Temple's bound with a proved gap for a 15-site piece of the square lattice in the Hubbard model

The sites, with one orbital each, lie on a square grid:

 1   2
 3   4   5   6
     7   8   9  10
        11  12  13
        14  15

The 20 nearest-neighbour bonds are 1–2, 3–4–5–6, 7–8–9–10, 11–12–13, 14–15, 1–3, 2–4, 4–7, 5–8, 6–9, 8–11, 9–12, 10–13, 11–14 and 12–15. The Hamiltonian is H = −t Σ hᵢⱼ + Σ εᵢnᵢ + U Σ nᵢ↑nᵢ↓, where hᵢⱼ = Σσ (c†ᵢσ cⱼσ + h.c.) hops along a bond. Here t = 1 and U = 4, so energies are in units of t. The site energy εᵢ is −1 on site 5, and 0 elsewhere.

With four electrons and total spin 0, this finite lattice model has 4,200 multiplets, with energies E₀ ≤ E₁ ≤ …. We bound E₀ from both sides, using only products of the Hamiltonian with vectors.

Bounds are rounded outwards: lower ones (including Temple's ρ) down, and upper ones (the mean energies) up. Differences and percentages come from the printed numbers.

Temple's inequality says that a state with mean energy m and variance σ² gives E₀ ≥ m − σ²/(ρ − m), provided that m < ρ ≤ E₁. It follows from ⟨(H − E₀)(H − ρ)⟩ ≥ 0. A Ritz value for E₁ is an upper bound, so it can't serve as ρ. But the repulsion is positive, so no level Eⱼ falls as U grows, and at U = 0 all are known. The one-electron levels are −3.1316, −2.4280, −1.7489, −1.4664, −0.8564, −0.5693, −0.1425, 0 (twice), 0.4209, 0.6946, 1.4232, 1.5889, 2.2907 and 2.9248. Listing their occupations from the lowest up, the free singlets begin:

level | occupations | energy
E₀ | 22 | −11.1192
E₁ | 211 | −10.4401
E₂ | 2101 | −10.1576
E₃ | 202 | −9.7610
E₄ | 121 | −9.7365
E₅ | 21001 | −9.5476

The free E₁ gives ρ = −10.441, but at U = 4 the best trial state has m = −10.263361, which is above it. So start from E₃ ≥ −9.762 and raise U in steps, with the start and the steps planned from the numerical low spectrum up to the final U. Eⱼ ≥ x means that at most j levels lie below x, so finding i of them in a window under x leaves at most j − i below the window, there and at all larger U. Residuals verify each value to 10⁻⁴ (0.05 s in all, without the planning).

U | known | eigenvalues found below that | conclusion
1.45 | E₃ ≥ −9.762 | −9.7690 | E₂ ≥ −9.770
2.4 | E₂ ≥ −9.770 | −9.7859 | E₁ ≥ −9.786

So ρ = −9.786 is valid at U = 4, whereas such a chain from E₂ is estimated to end near −10.16. The trial states are Lanczos vectors grown from the free ground singlet, which has Σ⟨nᵢ↑nᵢ↓⟩ = 0.003 + 5×0.007 + 0.070 + 0.099 + 0.005 + 0.031 + 0.035 + 2×0.004 + 0.019 + 0.064 = 0.369, and so m ≈ −11.1192 + 4×0.369. The tridiagonal matrix begins with −9.64, −1.04, 0.92, 4.25, 0.90 on its diagonal and 2.15, 3.47, 6.63, 5.85 beside it. Lehmann's bound is Temple's for the vector of the same Krylov space that makes it highest. Widths are shares of the 0.620 that m gains in all.

Lanczos steps | m ≥ E₀ | σ² | ρ − m | Temple | width | Lehmann | width
0 | −9.643 | 4.61 | −0.143 | no bound | – | no bound | –
1 | −10.149 | 0.635 | 0.363 | −11.90 | 282% | −11.73 | 255%
2 | −10.212 | 0.280 | 0.426 | −10.87 | 106% | −10.66 | 72%
3 | −10.240 | 0.0927 | 0.454 | −10.45 | 34% | −10.38 | 23%
4 | −10.252 | 0.0529 | 0.466 | −10.37 | 19% | −10.311 | 9.5%
6 | −10.2609 | 0.00978 | 0.4749 | −10.282 | 3.4% | −10.272 | 1.8%
8 | −10.26275 | 0.00217 | 0.47675 | −10.2674 | 0.75% | −10.2649 | 0.35%
10 | −10.26317 | 0.000627 | 0.47717 | −10.2645 | 0.21% | −10.26372 | 0.089%
12 | −10.26331 | 0.000202 | 0.47731 | −10.26374 | 0.069% | −10.26347 | 0.026%
15 | −10.2633564 | 0.000020 | 0.4773564 | −10.263399 | 0.0069% | −10.263375 | 0.0030%
20 | −10.263361 | 0.00000051 | 0.477361 | −10.263363 | 0.00032% | −10.263362 | 0.00016%

Taking E₀ ≈ −10.263361, after three steps the upper bound is off by 0.023 and Temple's by 0.19. The inequality allows the admixed states to sit at ρ, 0.477 above E₀, while their typical excitation energy σ²/(m − E₀) is 0.0927/0.023 ≈ 4.0. The numerical E₁ ≈ −9.554 in place of ρ would narrow Temple's last bracket by a factor of 1.49. Temple's last bound is −10.263363, and Lehmann's best gives −10.263362 ≤ E₀ ≤ −10.263361. This singlet is nondegenerate, with the next at least 0.477361 higher.